Raising a lower bound with T1 and T2 operators, a few at a time: 5 electrons in 4 orbitals of the methyleneamidogen radical with its C–N bond stretched to 2.15 Å

The methyleneamidogen radical (CH₂N, SMILES C=[N]), with its C–N bond stretched from 1.21 to 2.15 Å. It lies in the yz plane. We keep 5 electrons in 4 localized ROHF/6-31G orbitals of the doublet, and freeze the other 10. Filled in the mean field: 1 = s(N), 2 = px(N). Half filled: 3 = py(N). Empty: 4 = σ*(C–N).

Let a_p and b_p remove an up and a down electron from orbital p, and E_pq = a_p†a_q + b_p†b_q. Then H = Σ h_pq E_pq + ½ Σ (pq|rs) (E_pq E_rs − δ_qr E_ps) is defined by these rounded integrals, with h_pq = h_qp and (pq|rs) = (qp|rs) = (rs|pq). Any others are set to zero. That can drop small repulsion integrals, apart from their mean field, which we add to h. With that and the rounding, this H is only a model of the active space. Energies are in millihartree.
h11 = −3289, h22 = −2708, h33 = −2805, h44 = −2654, h14 = −1
(11|11) = 688, (11|22) = 633, (11|33) = 662, (11|44) = 637, (22|22) = 632, (22|33) = 594, (22|44) = 578, (33|33) = 690, (33|44) = 602, (44|44) = 662
(12|12) = 127, (13|13) = 136, (14|14) = 121, (23|23) = 33, (24|24) = 30, (34|34) = 33
(11|14) = 15, (22|14) = −9, (33|14) = −8, (44|14) = −24
(12|24) = −8, (13|34) = −9

E₀ is the lowest energy of this finite-basis H for 5 electrons with total spin 1/2. ⟨H⟩ is linear in the moments γ_pq = ⟨E_pq⟩ and Γ(pq|rs) = ⟨E_pq E_rs⟩ − δ_qr γ_ps, the spin-free one- and two-electron reduced density matrices (RDMs). As H is real, we can take the state to be real, with γ_pq = γ_qp and Γ(pq|rs) = Γ(rs|pq) = Γ(qp|sr). Minimizing ⟨H⟩ over all values of the moments that meet a chosen set of necessary conditions is a semidefinite program, and gives a lower bound (the variational 2-RDM method, or bootstrap).

Our operators are the excitations E_pq, the triplet excitations M_pq = √6 b_p†a_q, the singlet pairs S_pq = b_q a_p + b_p a_q, the triplet pairs T_pq = √6 a_q a_p, the hole pairs S† and T†, and c_p = √2 a_p and c†. The square roots only clear fractions. Averaging a state over all directions of its spin leaves γ and Γ unchanged, so we always do so, for trial states too. Then γ and Γ determine the averages of our operators' products, through ⟨a_p†a_q⟩ = γ_pq/2, ⟨a_p†b_r†b_s a_q⟩ = [2Γ(pq|rs) + Γ(ps|rq)]/6 and ⟨a_p†a_r†a_s a_q⟩ = [Γ(pq|rs) − Γ(ps|rq)]/6, and the same with a and b exchanged.

The N-representability conditions that we impose are:
- Sum rules, two for the number of electrons and one for the total spin: Σ γ_pp = 5, Σ_r Γ(pq|rr) = 4γ_pq and Σ Γ(pq|qp) = −4.
- The square O†O has ⟨O†O⟩ ≥ 0 for every real combination O of the operators in a chosen basis, so that their moment matrix ⟨A†B⟩ is positive semidefinite. It has a block for each type of operator, and the constant 1 counts as type E. Complete blocks give the P (S, T), Q (S†, T†) and G (E, M) conditions.

For a cubic operator O, the three-body terms cancel in the anticommutator {O†, O} = O†O + OO†, which we take as its square. So ⟨{O†, O}⟩ ≥ 0 is one more condition on the same moments (Erdahl). Cubic operators in the basis get blocks of their own, with entries ⟨{A†, B}⟩. The blocks Ec and Ma hold the products E_pq c_r (spin 1/2) and M_pq a_r (spin 3/2), and if complete they give the T2 condition. Sc and Ta hold S_pq c_r (spin 1/2) and T_pq a_r (spin 3/2), and give T1. Not all are independent, as S_pq c_r + S_qr c_p + S_rp c_q = 0. As in the T2′ condition, block Ec can also take linear operators L′ and L″, through ⟨(O + L′)†(O + L′) + (O + L″)(O + L″)†⟩ ≥ 0.

This H is small enough to diagonalize, so we do that first. To make a trial state, we take the main kets of the exact lowest state, and optimize and round their amplitudes. This trial state, which we don't normalize, gives an upper bound. In its kets, pq creates the singlet pair a_p†b_q† + a_q†b_p†, pp creates a_p†b_p†, and a lone p creates a_p†.
ψ = 500|11 22 3⟩ − 47|11 44 3⟩ − 45|22 44 3⟩ + 6|13 22 4⟩
Its energy is U ≈ −8871.922, and its correlation energy, counted from its first ket, is 13.9. The orbitals hold 1.98, 1.98, 1.00 and 0.03 electrons, each rounded separately. By the gap we mean U minus the lower bound, and by a gain or loss a rise or fall of the lower bound. We also use E₀ to judge our progress and decide when to stop.

We start with every linear and quadratic operator in the basis. The bound is then −8873.018.

At each step we look for single operators or small groups that would rule out the current minimizer, and shortlist them, mainly by cheap estimates that use ψ. We try each candidate by solving again, and keep the one that raises the bound most per operator. Those that we show or work through are picked afterwards: the winner, and a sample that favours large gains and violations. Choices are made before rounding, and ties or very near ties are broken arbitrarily. Gains, losses and computed bounds follow from the rounded gaps, so a very small gain or loss shows as zero. Moments, matrix entries, weights and other diagnostics are each rounded from unrounded values, so they can disagree in the last digits, or show as zero when small. Numbers are computed in floating point unless they are called proved. Proved bounds are rounded outwards, and the windows between them come from the printed numbers, as do percentages. By the minimizer we mean the optimal moments, taken near their analytic centre if they aren't unique.

The dual solution is a certificate: it writes ⟨H⟩ as the bound plus nonnegative terms, such as weighted squares. A term's slack is its value in ψ, so the slacks add up to the gap and show where the bound, or ψ, falls short. In a tight certificate, an operator's square can therefore have a large weight only if the operator nearly annihilates ψ. A certificate's split into squares isn't unique, so squares that we quote in different places can come from different splits. If a square averages to −v at the minimizer, forcing it up to zero should raise the bound by about kv²/2, where k is its stiffness. A new operator often gains more than that, since it allows other squares too. One extra solve gives the stiffness of every square: 1/k = gᵀ(∇²Φ)⁻¹g, where g is the gradient of that average with respect to the independent moments, and Φ = −μ Σ log det is the interior-point solver's barrier, summed over the blocks and scalar inequalities, at the central path's point with μ = gap/200.

Step 1. The gap is 1.096. We try 22 candidates, and show 7.
Slack in each block or other part of the certificate, leaving out any that rounds to zero: M 0.20, S 0.05, S† 0.84, T† 0.01.
(a) The minimizer has Γ(14|41) = −0.0151 (−0.0175 in ψ; coefficient 121 in ⟨H⟩, counting every term with this moment). For A = M11a4 and B = M31a3,
⟨{A†, A}⟩ = 3γ11 − 3Γ(11|11) − Γ(11|44) − 2Γ(14|41) = 0
⟨{A†, B}⟩ = −2Γ(13|34) − Γ(14|33) = −0.090, ⟨{B†, B}⟩ = 3γ33 − Γ(11|33) − 2Γ(13|31) − 3Γ(33|33) = 3.00
So O = A + 0.03B has ⟨{O†, O}⟩ = −0.0027, against 0.0012 in ψ.
Adding M11a4 and M31a3 would give the enlarged matrix the lowest eigenvalue −0.0027, whose eigenvector's square has stiffness 23000, which suggests a gain of 0.084. They gain 0.091, though neither helps alone.
(b) The minimizer has Γ(13|31) = −1.003 (−0.991 in ψ; coefficient 136 in ⟨H⟩). For A = E13c1, B = E11c3 and C = E43c1,
⟨{A†, A}⟩ = 2γ11 − Γ(11|11) + Γ(11|33) + 2Γ(13|31) = 1.965
⟨{A†, B}⟩ = −γ11 − Γ(11|11) = −3.960, ⟨{B†, B}⟩ = 2γ11 + 2Γ(11|11) = 7.921
⟨{A†, C}⟩ = 2γ14 − Γ(11|14) + 2Γ(13|34) = 0.09, ⟨{B†, C}⟩ = −γ14 − Γ(11|14) − Γ(13|34) = −0.04, ⟨{C†, C}⟩ = 2γ44 + Γ(11|33) − Γ(11|44) + 2Γ(34|43) = 2.00
So O = A + 0.5B − 0.04C has ⟨{O†, O}⟩ = −0.017, against 0.0014 in ψ.
Adding E11c3, E13c1 and E43c1 would give eigenvalue −0.014 and stiffness 11000, so we expect 1.1, except that a gain can't exceed the gap. They gain 0.540, though none of them helps alone.
Gains from other candidates: E11c3 and E13c1 → 0.322; E22c3 and E23c2 → 0.001; E31c4 and E34c4 → 0.018; M43a4 → 0.002; S12c4 → 0.039.
We keep E11c3, E13c1 and E43c1. To see why E13c1 and E11c3 go together, note that E13c1|11 22 3⟩ = −0.5 E11c3|11 22 3⟩. So this ket of ψ is annihilated by E13c1 + 0.5 E11c3. Its square averages to 0.001 in ψ, against 2.0 for E13c1 alone. The new certificate has E11c3 in the square of E13c1 + 0.5 E11c3 − 0.05 E43c1, with weight 50.

Step 2. The gap is 0.556. We try 22 candidates, and show 9.
(a) The minimizer has Γ(11|22) = 3.880 (3.93 in ψ), γ11 = 1.9814, Γ(11|11) = 1.9806 and Γ(12|21) = −1.9466. For O = E12c1 + 0.5 E11c2,
⟨{O†, O}⟩ = [2γ11 − Γ(11|11) + Γ(11|22) + 2Γ(12|21)] + 0.25[2γ11 + 2Γ(11|11)] − [γ11 + Γ(11|11)] = 1.9690 + 1.9810 − 3.9620 = −0.0120, against 0.0004 in ψ.
Adding E11c2 and E12c1 would give eigenvalue −0.010 and stiffness 11000, so we expect 0.55. They gain 0.221, though neither helps alone.
(b) The minimizer has γ22 = 1.952 (1.983 in ψ). For A = E21c4, B = E41c2 and C = E42c1,
⟨{A†, A}⟩ = 2γ22 + Γ(11|44) + 2Γ(12|21) − Γ(22|44) = 0.018
⟨{A†, B}⟩ = −Γ(24|24) = 0.171, ⟨{B†, B}⟩ = 2γ44 + Γ(11|22) + 2Γ(14|41) − Γ(22|44) = 3.90
⟨{A†, C}⟩ = −Γ(24|24) = 0.171, ⟨{B†, C}⟩ = −γ44 + Γ(12|21) − Γ(14|41) − Γ(24|42) = −1.95, ⟨{C†, C}⟩ = 2γ44 + Γ(11|22) − Γ(11|44) + 2Γ(24|42) = 3.90
So O = A − 0.1B − 0.1C has ⟨{O†, O}⟩ = −0.011, against 0.0004 in ψ.
Adding E21c4, E41c2 and E42c1 would give eigenvalue −0.012 and stiffness 1800, so we expect 0.13. They gain 0.142, though none of them helps alone.
(c) The minimizer has Γ(11|22) = 3.88 (3.93 in ψ). For A = S12c4,
⟨{A†, A}⟩ = 4 − 2γ11 − 2γ22 − 2γ44 + 2Γ(11|22) + Γ(11|44) + 2Γ(12|21) + Γ(22|44) = −0.016
So O = A has ⟨{O†, O}⟩ = −0.016, against 0.0003 in ψ.
Adding S12c4 would give eigenvalue −0.016 and stiffness 1300, so we expect 0.17. It gains 0.097.
Gains from other candidates: E14c3 → 0.070; M11a3 and M22a3 → 0.112; M11a3, M22a3 and M41a3 → 0.160; M33a4 and M41a4 → 0.093; M43a4 → 0.000; S24c1 → 0.008.
We keep E11c2 and E12c1. Note that E12c1|11 22 3⟩ = −0.5 E11c2|11 22 3⟩. So this ket of ψ is annihilated by E12c1 + 0.5 E11c2. Its square averages to less than 0.001 in ψ, against 2.0 for E12c1 alone. The new certificate has E11c2 in the square of E12c1 + 0.5 E11c2, with weight 27.

Step 3. The gap is 0.335. We try 22 candidates, and show 7.
Terms with most slack, taking at most one from each block: the square of M14 − 0.13 M11 − 0.09 M41 + 0.04 M22 + … with weight 94 has 0.13; the square of E13c1 + 0.5 E11c3 − 0.04 E43c1 with weight 51 has 0.09.
The minimizer has Γ(13|34) = 0.057 (0.025 in ψ; coefficient −18 in ⟨H⟩). For A = M11a4 and B = M31a3,
⟨{A†, A}⟩ = 3γ11 − 3Γ(11|11) − Γ(11|44) − 2Γ(14|41) = 0
⟨{A†, B}⟩ = −2Γ(13|34) − Γ(14|33) = −0.110, ⟨{B†, B}⟩ = 3γ33 − Γ(11|33) − 2Γ(13|31) − 3Γ(33|33) = 2.97
So O = A + 0.04B has ⟨{O†, O}⟩ = −0.0040, against 0.0026 in ψ.
Adding M11a4 and M31a3 would give eigenvalue −0.0040 and stiffness 15000, so we expect 0.12. They gain 0.103, though neither helps alone.
Other candidates:
add | lowest eigenvector of the enlarged matrix | eigenvalue −v | eigenvector's square in ψ | k | kv²/2 | gain
E13c4, E41c3 | 0.9 E13c1 + 0.4 E11c3 − 0.03 E43c1 − 0.012 E13c4 + … | −0.00034 | 0.0014 | 660000 | 0.038 | 0.020
E14c3 | 0.9 E13c1 + 0.4 E11c3 − 0.04 E43c1 − 0.021 E14c3 | −0.00090 | 0.0016 | 290000 | 0.12 | 0.051
E22c3, E23c2 | 0.9 E23c2 + 0.4 E22c3 + … | −0.010 | 0.0001 | 170 | 0.009 | 0.005
M11a3 | M11a3 | −0.0037 | 0 | 18000 | 0.12 | 0.062
S22c1, S33c1, S44c1 | S44c1 + 0.1 S33c1 + 0.09 S22c1 | −0.0065 | 0.00005 | 12000 | 0.25 | 0.112
S22c1, S44c1 | S44c1 + 0.1 S22c1 | −0.0057 | 0.00006 | 6300 | 0.10 | 0.054
We keep M11a3, which takes two electrons from s(N) and py(N) and puts one into s(N).

Step 4. The gap is 0.273. We try 27 candidates, and show 10.
(a) The minimizer has Γ(34|43) = −0.0202 (−0.0168 in ψ; coefficient 33 in ⟨H⟩) and Γ(13|34) = 0.050 (0.025 in ψ; coefficient −18 in ⟨H⟩). For A = E43c4, B = E44c3 and C = E13c4,
⟨{A†, A}⟩ = 2γ44 + Γ(33|44) + 2Γ(34|43) − Γ(44|44) = 0.0300
⟨{A†, B}⟩ = −γ44 − Γ(44|44) = −0.0678, ⟨{B†, B}⟩ = 2γ44 + 2Γ(44|44) = 0.136
⟨{A†, C}⟩ = 2γ14 + 2Γ(13|34) − Γ(14|44) = 0.09, ⟨{B†, C}⟩ = −γ14 − Γ(13|34) − Γ(14|44) = −0.05, ⟨{C†, C}⟩ = 2γ11 − Γ(11|44) + 2Γ(13|31) + Γ(33|44) = 1.98
So O = A + 0.5B − 0.04C has ⟨{O†, O}⟩ = −0.0058, against 0.0021 in ψ.
Adding E13c4, E43c4 and E44c3 would give eigenvalue −0.0055 and stiffness 54, so we expect 0.001. They gain 0.031, and separately they gain 0.014, 0.000 and 0.002.
(b) The minimizer has Γ(13|34) = 0.050 (0.025 in ψ; coefficient −18 in ⟨H⟩). For A = E13c1, B = E11c3, C = E43c1 and D = E14c3,
⟨{A†, A}⟩ = 2γ11 − Γ(11|11) + Γ(11|33) + 2Γ(13|31) = 1.98572
⟨{A†, B}⟩ = −γ11 − Γ(11|11) = −3.96560, ⟨{B†, B}⟩ = 2γ11 + 2Γ(11|11) = 7.9312
⟨{A†, C}⟩ = 2γ14 − Γ(11|14) + 2Γ(13|34) = 0.0976, ⟨{B†, C}⟩ = −γ14 − Γ(11|14) − Γ(13|34) = −0.043, ⟨{C†, C}⟩ = 2γ44 + Γ(11|33) − Γ(11|44) + 2Γ(34|43) = 1.98
⟨{A†, D}⟩ = −Γ(11|14) + Γ(13|34) = 0.054, ⟨{B†, D}⟩ = 2Γ(11|14) + Γ(14|33) = −0.011, ⟨{C†, D}⟩ = −Γ(14|14) = 0.18, ⟨{D†, D}⟩ = 2γ11 − Γ(11|33) + 2Γ(14|41) + Γ(33|44) = 1.98
So O = A + 0.5B − 0.04C − 0.02D has ⟨{O†, O}⟩ = −0.00086, against 0.0017 in ψ.
Adding E14c3 would give eigenvalue −0.00071 and stiffness 400000, so we expect 0.10. It gains 0.060.
Gains from other candidates: E13c4 and E41c3 → 0.023; M13a4 → 0.012; M22a3 → 0.002; M33a4 and M41a4 → 0.051; S12c4 → 0.020; S14c2 → 0.005; S22c1 and S44c1 → 0.061; T12a4 → 0.001.
We keep E14c3, which takes two electrons from py(N) and σ*(C–N) and puts one into s(N).

Step 5. The gap is 0.213. We try 25 candidates, and show 7.
Terms with most slack: the square of E13c1 + 0.5 E11c3 − 0.03 E43c1 + … with weight 97 has 0.10; the square of S44 + 0.13 S33 + 0.09 S22 + 0.09 S11 + … with weight 35 has 0.040; the square of M14 + 0.13 M44 − 0.09 M41 + 0.06 M22 + … with weight 56 has 0.034.
For A = M11a3 and B = M41a3,
⟨{A†, A}⟩ = 3γ11 − 3Γ(11|11) − Γ(11|33) − 2Γ(13|31) = 0
⟨{A†, B}⟩ = 3γ14 − 3Γ(11|14) − Γ(13|34) − 2Γ(14|33) = −0.036, ⟨{B†, B}⟩ = 3γ44 + Γ(11|33) − 2Γ(11|44) − Γ(13|31) − Γ(14|41) − 2Γ(33|44) − Γ(34|43) = 2.98
So O = A + 0.01B has ⟨{O†, O}⟩ = −0.00042, against 0.00030 in ψ.
Adding M41a3 would give eigenvalue −0.00044 and stiffness 150000, so we expect 0.015. It gains 0.017.
Other candidates:
add | eigenvector | −v | in ψ | k | kv²/2 | gain
E13c4 | 0.9 E13c1 + 0.4 E11c3 − 0.03 E14c3 − 0.023 E13c4 + … | −0.00075 | 0.00058 | 260000 | 0.073 | 0.072
E43c4, E44c3 | 0.9 E43c4 + 0.4 E44c3 − 0.03 E13c1 + … | −0.0046 | 0.00058 | 39 | <0.001 | 0.003
M22a3 | 0.8 M22a3 − 0.7 M11a3 | −0.0011 | 0 | 77 | <0.001 | 0.005
S22c1, S44c1 | S44c1 + 0.1 S22c1 | −0.0045 | 0.00005 | 9600 | 0.10 | 0.052
S24c1 | S24c1 | −0.00082 | 0.00028 | 7600 | 0.003 | 0.005
T12a4 | T12a4 | −0.00076 | 0.00042 | 8100 | 0.002 | 0.006
We keep E13c4, which takes two electrons from py(N) and σ*(C–N) and puts one into s(N).

Step 6. The gap is 0.141. We try 22 candidates, and show 8.
Slack by part: E 0.003, M 0.033, S 0.040, S† 0.024, Ec 0.041.
(a) The minimizer has Γ(24|24) = −0.190 (−0.185 in ψ; coefficient 30 in ⟨H⟩) and γ44 = 0.03386 (0.03358 in ψ). For A = S44c1, B = S22c1 and C = S33c1,
⟨{A†, A}⟩ = 8 − 4γ11 − 8γ44 + 4Γ(11|44) + 4Γ(44|44) = 0.0702
⟨{A†, B}⟩ = 4Γ(24|24) = −0.761, ⟨{B†, B}⟩ = 8 − 4γ11 − 8γ22 + 4Γ(11|22) + 4Γ(22|22) = 7.86
⟨{A†, C}⟩ = 4Γ(34|34) = −0.002, ⟨{B†, C}⟩ = 4Γ(23|23) = 0.00, ⟨{C†, C}⟩ = 8 − 4γ11 − 8γ33 + 4Γ(11|33) + 4Γ(33|33) = 0.02
So O = A + 0.1B + 0.1C has ⟨{O†, O}⟩ = −0.0036, against 0.00029 in ψ.
Adding S22c1, S33c1 and S44c1 would give eigenvalue −0.0037 and stiffness 11000, so we expect 0.075. They gain 0.058, though none of them helps alone.
(b) For A = M11a3 and B = M13a4,
⟨{A†, A}⟩ = 3γ11 − 3Γ(11|11) − Γ(11|33) − 2Γ(13|31) = 0
⟨{A†, B}⟩ = 3Γ(11|14) + Γ(13|34) − Γ(14|33) = 0.040, ⟨{B†, B}⟩ = 3γ11 − 2Γ(11|33) − 2Γ(11|44) − Γ(13|31) − Γ(14|41) + Γ(33|44) − Γ(34|43) = 2.97
So O = A − 0.01B has ⟨{O†, O}⟩ = −0.00050, against 0.00030 in ψ.
Adding M13a4 would give eigenvalue −0.00055 and stiffness 120000, so we expect 0.018. It gains 0.022.
(c) The minimizer has γ22 = 1.9803, Γ(22|22) = 1.9802, Γ(22|33) = 1.9814 and Γ(23|32) = −0.9942. For O = E23c2 + 0.5 E22c3,
⟨{O†, O}⟩ = [2γ22 − Γ(22|22) + Γ(22|33) + 2Γ(23|32)] + 0.25[2γ22 + 2Γ(22|22)] − [γ22 + Γ(22|22)] = 1.9734 + 1.9803 − 3.9605 = −0.0068, against 0 in ψ.
Adding E22c3 and E23c2 would give eigenvalue −0.0056 and stiffness 30, so we expect less than 0.001. They gain 0.004, and separately they gain 0.000 and 0.001.
Gains from other candidates: M33a4 and M41a4 → 0.022; M41a3 → 0.021; M43a4 → 0.001; S12c4 → 0.020; T12a4 → 0.002.
We keep M13a4, which takes two electrons from py(N) and σ*(C–N) and puts one into s(N).

Step 7. The gap is 0.119. We try 22 candidates, and show 6.
add | eigenvector | −v | in ψ | k | kv²/2 | gain
E22c3, E23c2 | 0.9 E23c2 + 0.4 E22c3 − 0.08 E13c1 − 0.03 E11c3 + … | −0.0041 | 0.00003 | 26 | <0.001 | 0.003
M41a3 | M11a3 + 0.008 M41a3 + … | −0.00018 | 0.00044 | 630000 | 0.010 | 0.008
S12c4 | S12c4 | −0.0014 | 0.00028 | 20000 | 0.020 | 0.018
S14c2 | S14c2 | −0.0011 | 0.00028 | 18000 | 0.011 | 0.012
S22c1, S33c1, S44c1 | S44c1 + 0.1 S33c1 + 0.1 S22c1 | −0.0024 | 0.00006 | 22000 | 0.063 | 0.043
T12a4 | T12a4 | −0.00014 | 0.00042 | 13000 | <0.001 | 0.000
We keep S12c4, which takes three electrons from s(N), px(N) and σ*(C–N).

Step 8. The gap is 0.101. We try 23 candidates, and show 6.
Terms with most slack: the square of S44 + 0.15 S33 + 0.09 S22 + 0.09 S11 + … with weight 29 has 0.033; the square of M11a3 + … with weight 61 has 0.014; the square of E13c1 + 0.5 E11c3 + … with weight 112 has 0.013.
add | eigenvector | −v | in ψ | k | kv²/2 | gain
E41c3, E43c4, E44c3 | 0.9 E43c4 + 0.4 E44c3 − 0.019 E41c3 + … | −0.0054 | 0.00045 | 22 | <0.001 | 0.002
E43c4, E44c3 | 0.9 E43c4 + 0.4 E44c3 + … | −0.0049 | 0.00048 | 22 | <0.001 | 0.001
M33a4, M41a4 | M41a4 + 0.021 M33a4 | −0.00065 | 0.00053 | 58000 | 0.012 | 0.006
M41a3 | M11a3 + 0.007 M41a3 + … | −0.00014 | 0.00038 | 840000 | 0.008 | 0.008
S22c1, S33c1, S44c1 | S44c1 + 0.2 S33c1 + 0.09 S22c1 | −0.0025 | 0.00003 | 23000 | 0.072 | 0.035
S22c1, S44c1 | S44c1 + 0.1 S22c1 | −0.0015 | 0.00003 | 9400 | 0.011 | 0.008
We keep S22c1, S33c1 and S44c1. Note that S44c1|11 44 3⟩ = S22c1|11 22 3⟩. These kets have amplitudes −47 and 500 in ψ, so they cancel in S44c1 + 0.094 S22c1. Its square averages to 0.00001 in ψ, against 0.069 for S44c1 alone. The new certificate has S22c1 in the square of S44c1 + 0.15 S33c1 + 0.09 S22c1, with weight 14, and its cross terms with S22c1 supply 11 of the coefficient 30 of Γ(24|24) in ⟨H⟩.

With 13 operators added, the bound is −8871.988 and the gap is 0.066. We stop here, because little is left to gain in this way.

To judge what completing one block would gain, we can add up kv²/2 over the negative eigenvectors that it would have at the last minimizer:
block | lowest eigenvalue | Σ kv²/2 | gain
Ec | −0.0046 | 0.12 | 0.046
Ma | −0.00055 | 0.018 | 0.021
Sc | −0.00030 | 0.002 | 0.002
Ta | 0.0017 | 0 | 0.000
Completing every cubic block would leave a gap of 0.020.

The sum-of-squares certificate for the conditions that we chose, rounded to rational numbers and verified in exact arithmetic, proves E₀ ≥ −8871.989. These are some of its main squares:
weight | operator | slack
177 | S11† + 0.2 S22† + 0.19 S33† + 0.11 S44† + … | <0.0001
72 | M14 − 0.09 M41 + 0.09 M44 − 0.05 M11 + … | 0.011
28 | E14 + 0.09 E41 − 0.05 E44 + 0.19 + … | 0.002
98 | E13c1 + 0.5 E11c3 + … | 0.011
21 | E12c1 + 0.5 E11c2 | 0.009
14 | S44c1 + 0.15 S33c1 + 0.09 S22c1 | 0.0002
Since S44c1 takes an electron from the nearly empty σ*(C–N), and its adjoint puts an electron into the nearly full s(N), both nearly annihilate ψ, and its square averages to only 0.069 there.

With the trial state, we have proved −8871.989 ≤ E₀ ≤ −8871.922, a window of 0.067, or 0.48% of ψ's correlation energy. Our earlier diagonalization gave E₀ ≈ −8871.942, so the lower bound is off by 0.047 and the upper by 0.020.